Bounds on the charge gap of a C₈H₈ hydrocarbon with one triangle in the Hubbard model

The molecule is C₈H₈, with the SMILES C=CC1=C(C=C)C1=C. Its eight carbons, numbered in that order, have one π orbital each, and the eight bonds are 1–2–3–4–5–6, 7–8, 3–7 and 4–7. The Hamiltonian is H = −t Σ hᵢⱼ + U Σ nᵢ↑nᵢ↓, where hᵢⱼ = Σσ (c†ᵢσ cⱼσ + h.c.) hops along a bond. Here t = 1 and U = 4, so energies are in units of t.

E(N) is the lowest energy of this finite lattice model with N π electrons and any spin. We bound Δ = E(9) + E(7) − 2E(8), the model's ionization energy less its electron affinity.

Bounds are rounded outwards (lower ones down, upper ones up). Differences and percentages come from the printed numbers.

The Hückel levels are −2.4605, −1.2470, −1, −0.2391, 0.4450, 1, 1.6996 and 1.8019, so eight free electrons close a shell below a gap of 0.6841. Atom by atom, the frontier orbitals are (0.35, 0.08, −0.33, −0.33, 0.08, 0.35, 0.17, 0.70) at −0.2391 and (0.52, −0.23, −0.42, 0.42, 0.23, −0.52, 0, 0) at 0.4450.

energy | N = 7 | N = 8 | N = 9 | second difference
free electrons | −9.6541 | −9.8932 | −9.4482 | 0.6841
least interaction energy | 0 | 0 | 4 | 4
best determinant found (upper bounds) | −4.808 | −3.375 | −0.590 | 1.352
Lanczos vector (upper bounds) | −5.877 | −4.411 | −1.546 | 1.399

The Lanczos vectors have spins 1/2, 0 and 1/2. To prove Δ > 0, lower bounds on E(7) and E(9) must add up to more than 2×(−4.411) = −8.822. For each N we minimize ⟨H⟩ over moments for which ⟨A†B⟩ is a positive semidefinite matrix and ⟨A†(Σnᵢ − N)⟩ = 0, averaging over the symmetry (1↔6, 2↔5, 3↔4), and verify the dual solution in interval arithmetic. For N = 7 and 9 every multiplet has a member with total Sᶻ = ½, so that is fixed too. Rung 0 draws A and B from 1, cᵢσ, nᵢ, nᵢ↑nᵢ↓, cᵢ↑cᵢ↓ and the spins Sᵢ, and each later rung adds a family, all together with adjoints, spin-rotated images and i ↔ j.

rung | added | most moments | seconds | E(7) ≥ | E(8) ≥ | E(9) ≥ | Δ ≥ | Δ ≤
0 | – | 214 | 0.5 | −9.654 | −9.651 | −5.436 | −6.268 | 11.879
1 | nᵢ↓cᵢ↑ on the 8 atoms | 304 | 0.6 | −6.500 | −5.208 | −2.315 | 0.007 | 2.993
2 | Sᶻᵢcⱼ↑ + S⁻ᵢcⱼ↓ on the 8 bonds | 614 | 2.0 | −6.090 | −4.694 | −1.820 | 0.912 | 1.965
3 | Sᶻᵢcₖ↑ + S⁻ᵢcₖ↓ on the 8 pairs i, k two bonds apart | 1140 | 7.2 | −6.020 | −4.547 | −1.750 | 1.052 | 1.671
4 | nᵢcⱼ↑ on the 8 bonds | 1713 | 22 | −5.972 | −4.536 | −1.683 | 1.167 | 1.649
5 | c†ⱼ↓cᵢ↑cᵢ↓ on the 8 bonds | 2415 | 48 | −5.934 | −4.499 | −1.630 | 1.258 | 1.575
6 | c†ᵢσ cⱼσ′ and cᵢσ cⱼσ′ on the 8 bonds | 2709 | 48 | −5.934 | −4.498 | −1.629 | 1.259 | 1.573

Rung 1 is the first to prove Δ > 0. By the last, eight electrons are favoured over both 7 and 9 for every chemical potential between −4.411 + 5.934 = 1.523 and −1.629 + 4.411 = 2.782. From rung 2 on, the interaction provably widens the free gap of 0.6841. The last brackets on the three energies are 0.057, 0.087 and 0.083 wide, which makes that on Δ 0.314 wide, or 22% of the trial states' |Δ|.

Rung 6 gives these bounds when it is told less about the sector.

rung 6 with | E(7) ≥ | E(8) ≥ | E(9) ≥ | Δ ≥ | Δ ≤
no condition on Sᶻ | −5.966 | −4.498 | −1.666 | 1.190 | 1.573
only ⟨Σnᵢ⟩ = N | −5.966 | −4.498 | −1.666 | 1.190 | 1.573

These are some of the last rung's uncertified moments, with the symmetry-averaged trial states' in brackets.

moment | N = 7 | N = 8 | N = 9
⟨n₁⟩ | 0.940 (0.944) | 0.997 (0.998) | 1.095 (1.089)
⟨n₂⟩ | 0.940 (0.948) | 1.002 (1.000) | 1.119 (1.111)
⟨n₃⟩ | 0.764 (0.756) | 0.970 (0.965) | 1.164 (1.171)
⟨n₇⟩ | 0.791 (0.782) | 1.020 (1.026) | 1.111 (1.112)
⟨n₈⟩ | 0.920 (0.923) | 1.042 (1.047) | 1.135 (1.146)
Σ⟨nᵢ↑nᵢ↓⟩ | 0.519 (0.534) | 0.765 (0.777) | 1.513 (1.539)

For other values of U rung 5 gives:

U | E(7) | E(8) | E(9) | Δ ≥ | trial Δ | Δ ≤
1 | [−8.336, −8.330] | [−8.026, −8.018] | [−7.085, −7.078] | 0.615 | 0.628 | 0.644
2 | [−7.310, −7.289] | [−6.532, −6.497] | [−5.024, −4.996] | 0.660 | 0.709 | 0.779
8 | [−4.598, −4.508] | [−2.580, −2.504] | [3.647, 3.789] | 4.057 | 4.289 | 4.441
16 | [−3.635, −3.561] | [−1.336, −1.301] | [12.517, 12.641] | 11.484 | 11.682 | 11.752